²⁶F in the d5/2–s1/2–d3/2 shell model with a Gaussian force, spin 0

²⁶F is modelled as one proton and nine neutrons outside an inert ¹⁶O core, in the finite basis of the orbits 0d5/2, 1s1/2 and 0d3/2 at ε = 0, 0.9 and 5.1 MeV. They interact only through the force v exp(−r₁₂²/(0.8 b)²), for oscillator orbitals of length b, with v = −40, −40, 0 and 0 MeV in triplet-even, singlet-even, triplet-odd and singlet-odd states. Bound E, the lowest of the 25 levels with spin I = 0.

Bounds are rounded outwards (lower ones down, upper ones up). Gaps come from the printed numbers, and each set of other percentages is rounded to sum to 100%, counting any unlisted rest.

Diagonal elements of the interaction V, in MeV:
d5/2–d5/2, J = 0…5: −2.34, −1.33, −0.71, −0.96, −0.37, −1.87
d5/2–s1/2, J = 2, 3: −0.69, −1.74 (T = 0) and −1.04, 0 (T = 1)
d5/2–d3/2, J = 1…4: −2.91, −1.48, −0.83, −1.87 (T = 0) and 0, −0.36, 0, −1.49 (T = 1)
s1/2–s1/2, J = 0, 1: −2.06, −2.06
s1/2–d3/2, J = 1, 2: −1.74, −1.04 (T = 0) and 0, −0.69 (T = 1)
d3/2–d3/2, J = 0…3: −1.56, −1.14, −0.41, −1.56
Between J = 0 pairs in d5/2, s1/2, d3/2, V ≈ [−2.34, −0.76, −1.91; −0.76, −2.06, −0.62; −1.91, −0.62, −1.56].

Average over all determinants of protons (d5/2)¹, neutrons (d5/2)⁶ (s1/2)² (d3/2)¹. Pair counts times means of the unrounded V, isospin 0 then 1, are 3.5·(−1.4859) + 17.5·(−0.6165) for d5/2–d5/2, 1·(−1.3018) + 13·(−0.4339) for d5/2–s1/2, 0.5·(−1.6133) + 6.5·(−0.6340) for d5/2–d3/2, 1·(−2.0580) for s1/2–s1/2 and 2·(−0.4339) for s1/2–d3/2. With Σε = 6.9, this centroid, taken without regard to spin, is −23.89.

H is the sum over 45 pairs of V + (ε₁ + ε₂)/9, whose lowest eigenvalues, with their (J, T), are at least −3.962 (0, 1), −3.927 (1, 0), −2.437 (3, 0) and −2.248 (2, 1). So E ≥ 45·(−3.962) ≥ −178.29. By Yang's bound one pair state holds at most 10·16/(2·24) = 10/3 pairs, so filling the multiplets gives E ≥ 10·(−3.962) + 10·(−3.927) + (70/3)·(−2.437) + (5/3)·(−2.248) ≥ −139.50.

Minimizing ⟨H⟩ over two-body density matrices that obey necessary conditions gives a lower bound. Coupled to good angular momentum, the matrix has 63 entries, with ⟨I²⟩ = 0 and ⟨T²⟩ ≥ 20. D, Q and G require ⟨O†O⟩ ≥ 0 for O = aa, a†a† and a†a, and T1 and T2 require ⟨O†O + OO†⟩ ≥ 0 for a†a†a† and a†a†a, in blocks labelled by the rank and isospin of O. Where a row's optimum clearly violates a block not yet imposed, one is named. The last row gives up isospin averaging, to fix exactly Z = 1 valence proton.
conditions | blocks, largest size | E ≥ | gap | violated eigenvalue | time
D | 10, 5 | −125.11 | 2402% | G(1, 0): −6.1 | 30 ms
DQ | 20, 5 | −124.15 | 2380% | G(1, 0): −4.0 | 50 ms
DG | 22, 8 | −35.64 | 331% | Q(3, 0): −0.10 | 0.1 s
DQG | 32, 8 | −34.16 | 297% | T2(5/2, 1/2): −0.22 | 0.1 s
+T1 | 45, 22 | −31.52 | 235% | T2(3/2, 1/2): −0.10 | 0.2 s
+T2 | 60, 66 | −29.23 | 182% | – | 0.9 s
+sharp Z | 64, 130 | −25.04 | 85% | – | 25 s
From above, diagonalization (394 states, 0.1 s) gives −21.35. So −25.04 ≤ E ≤ −21.35 MeV, with the lower bound from the +sharp Z row, whose own certificate isn't printed. Gaps to that upper bound are shares of 4.32 MeV, the depth of V's lowest eigenvalue.

In the trial state, the DQG certificate's squares make up its gap of 12.81 MeV (D 49%, G 40%, Q 11%). Of its 12 G blocks, these matter most. Listed, from unrounded values, are the lowest eigenvalue at the DQ optimum, the MeV lost if the block is dropped, its squares' value in the trial state, and the main transitions in its leading square (where that is well determined).
block | eigenvalue | loss | value | transitions
(1, 0) | −4.00 | 16 | 1.24 | –
(3, 0) | −2.15 | 7.3 | 1.76 | 37% d5/2→s1/2, 36% d5/2→d5/2, 21% d3/2→d5/2
(2, 0) | −2.25 | 3.6 | 2.09 | 66% d3/2→d5/2, 13% d3/2→s1/2, 8% d5/2→d5/2
(4, 0) | −1.18 | 0.013 | 0.04 | 77% d5/2→d5/2, 23% d3/2→d5/2

The orbits' occupations (uncertified), and the number of pairs in the fullest J = 0 isotriplet:
optimum | d5/2 | s1/2 | d3/2 | pairs
DQ | 5.19 | 2.00 | 2.81 | 24.51
DQG | 5.99 | 2.02 | 1.99 | 1.39
+T1 | 6.22 | 1.87 | 1.91 | 1.83
+T2 | 6.62 | 2.14 | 1.23 | 1.64
diagonalization | 6.30 | 1.61 | 2.09 | 1.06

The lowest level of each of these spins, with the same H, has these two lower bounds and upper bound:
I | DQG | +T2, proton number fixed exactly | E ≤
0 | −34.16 | −25.04 | −21.35
1 | −34.03 | −25.69 | −25.20
2 | −33.75 | −25.84 | −24.86
3 | −33.32 | −25.70 | −24.20
4 | −32.74 | −25.21 | −25.00
5 | −32.00 | −23.80 | −21.20
6 | −31.10 | −22.00 | −20.50
These figures can't order I = 2, 3 or 4 against I = 1. Above the I = 1 level, I = 0 lies at 0.16 to 4.34, I = 5 lies at 1.40 to 4.49 and I = 6 lies at 3.20 to 5.19 MeV.